Cluster expansion of a lattice gas on the cubic lattice of linked octahedra: how to share the energy among clusters

The infinite cubic lattice of linked octahedra consists of the integer points (x, y, z) with exactly two coordinates divisible by 3, with metric R² = x² + y² + z². Each site has an occupation n = 0 or 1, and H = Σ V nᵢnⱼ + Σ W nᵢnⱼnₖ − Σ μ nᵢ, counting each pair once, with couplings labelled by symmetry class. W acts on every image of the equilateral triangle (1,0,0), (0,1,0), (0,0,1) (4/3 per site).

class | R² | example | pairs per site
1 | 1 | (1,0,0) to (2,0,0) | 1/2
2 | 2 | (1,0,0) to (0,1,0) | 2

Bound the ground-state energy per site, E₀, for (V₁, V₂, W, μ) = (4, 2, −1, 7), (−3, 1, 1, 3) and (8, 3, 1, 5).

With spatial averages θ = ⟨n⟩, P = ⟨nᵢnⱼ⟩ and T = ⟨nᵢnⱼnₖ⟩, the energy per site is E = (1/2)V₁P₁ + 2V₂P₂ + (4/3)WT − μθ. If a cluster's energy ε averages to E over its symmetry images, then E₀ ≥ min ε. Equal shares divide each coefficient by the number of such terms in the cluster. Optimized shares, from a linear program, move weight between terms that are congruent under the lattice's symmetries. Consistent marginals also allow differences of congruent products that are not in H, which average to zero too. Every bound is checked exactly on all states. The clusters need not be nested, and a site's letter also stands for its value.

sites | cluster | terms in θ, P₁, P₂, T | states up to symmetry
4 | a (1,0,0), b (2,0,0), c (0,1,0), d (0,0,1) | 4, 1, 3, 1 | 12
5 | a (0,−1,0), b (1,0,0), c (2,0,0), d (0,1,0), e (0,0,1) | 5, 1, 5, 2 | 24
10 | a (0,0,−1), b (3,0,−1), c (0,−1,0), d (3,−1,0), e (1,0,0), f (2,0,0), g (0,1,0), k (3,1,0), l (0,0,1), m (3,0,1) | 10, 1, 16, 8 | 123
12 | a (0,0,−1), b (3,0,−1), c (0,−1,0), d (3,−1,0), e (−1,0,0), f (1,0,0), g (2,0,0), k (4,0,0), l (0,1,0), m (3,1,0), o (0,0,1), p (3,0,1) | 12, 1, 24, 16 | 466

The 4-site cluster can be checked by hand. The table below lists its states up to symmetry, with their sums of the terms in θ, P₁, P₂, T, and their energies.
For (4, 2, −1, 7), equal shares for (θ, P₁, P₂, T) are (−7/4, 2, 4/3, −4/3), which gives ε₁ ≥ −47/12. Adding (5/12)(c + d) + (1/4)b − (13/12)a, which averages to 0, gives ε₁′ ≥ −17/6.
For (−3, 1, 1, 3), equal shares are (−3/4, −3/2, 2/3, 4/3), which gives ε₂ ≥ −37/12. Adding −(3/4)(c + d) + (3/4)b + (3/4)a, which averages to 0, gives ε₂′ ≥ −7/3.
For (8, 3, 1, 5), equal shares are (−5/4, 4, 2, 4/3), which gives ε₃ ≥ −5/2. Adding −(5/12)(c + d) + (5/4)b − (5/12)a, which averages to 0, gives ε₃′ ≥ −5/3.

abcd | sums of its terms | 12ε₁ | 6ε₁′ | 12ε₂ | 6ε₂′ | 12ε₃ | 3ε₃′
0000 | 0, 0, 0, 0 | 0 | 0 | 0 | 0 | 0 | 0
0001 | 1, 0, 0, 0 | −21 | −8 | −9 | −9 | −15 | −5
0011 | 2, 0, 1, 0 | −26 | −8 | −10 | −14 | −6 | −4
0100 | 1, 0, 0, 0 | −21 | −9 | −9 | 0 | −15 | 0
0101 | 2, 0, 0, 0 | −42 | −17 | −18 | −9 | −30 | −5
0111 | 3, 0, 1, 0 | −47 | −17 | −19 | −14 | −21 | −4
1000 | 1, 0, 0, 0 | −21 | −17 | −9 | 0 | −15 | −5
1001 | 2, 0, 1, 0 | −26 | −17 | −10 | −5 | −6 | −4
1011 | 3, 0, 3, 1 | −31 | −17 | 13 | 2 | 43 | 7
1100 | 2, 1, 0, 0 | −18 | −14 | −36 | −9 | 18 | 7
1101 | 3, 1, 1, 0 | −23 | −14 | −37 | −14 | 27 | 8
1111 | 4, 1, 3, 1 | −28 | −14 | −14 | −7 | 76 | 19

For (4, 2, −1, 7), take particles only at (0,0,−1), (0,−1,0), (2,0,0), (0,1,0), (0,0,2), (1,0,3), with periods (3,3,0), (3,0,3), (0,3,3) (12-site cell, space group I4cm). Its moments (θ, P₁, P₂, T) are (1/2, 0, 1/6, 0), so E₀ ≤ −17/6. The table gives a lowest state of each cluster under equal shares, and its lower bounds. Gaps, in brackets, are relative to the ordering energy (a uniformly random configuration’s energy minus this one’s), −13/6 + 17/6 = 2/3. Consistent marginals gain nothing over optimized shares on these clusters.

sites | lowest state | equal | optimized
4 | 0111 | −47/12 (163%) | −17/6
5 | 10110 | −21/5 (205%) | −17/6
10 | 1111011111 | −119/30 (170%) | −17/6
12 | 111110111111 | −49/12 (188%) | −17/6

So E₀ = −17/6. On 4 sites equal shares pick 0111, which, averaged over the cluster's symmetries, gives ⟨a⟩ = 0 but ⟨c⟩ = 1, although these are congruent.

For (−3, 1, 1, 3), take vacancies only where y ≡ 1, 2 mod 3 (6-site cell, space group P4/mmm). Its moments are (2/3, 2/3, 1/3, 0), so E₀ ≤ −7/3. Gaps, in brackets, are relative to the ordering energy, −29/24 + 7/3 = 9/8. Consistent marginals gain nothing over optimized shares on these clusters.

sites | lowest state | equal | optimized
4 | 1101 | −37/12 (67%) | −7/3
5 | 11110 | −31/10 (68%) | −7/3
10 | 0011111100 | −14/5 (41%) | −7/3
12 | 001111111100 | −17/6 (44%) | −7/3

So E₀ = −7/3.

For (8, 3, 1, 5), take particles only at (0,0,−1), (2,0,0), (0,0,1), (1,0,3), with periods (3,3,0), (3,0,3), (0,3,3) (12-site cell, space group I4/mcm). Its moments are (1/3, 0, 0, 0), so E₀ ≤ −5/3. Gaps, in brackets, are relative to the ordering energy, 1/6 + 5/3 = 11/6. Consistent marginals gain nothing over optimized shares on these clusters. An entry “same” repeats the bound to its left.

sites | lowest state | equal | optimized
4 | 0101 | −5/2 (45%) | −5/3
5 | 10110 | −3 (73%) | −5/3
10 | 0011001100 | −2 (18%) | −5/3
12 | 000111000100 | −5/3 | same

So E₀ = −5/3. On 4 sites equal shares pick 0101, which gives ⟨b⟩ = 1 but ⟨c⟩ = 1/2.

The linear programs for the two largest clusters took 0.06 s on 10 sites and 0.2 s on 12 sites.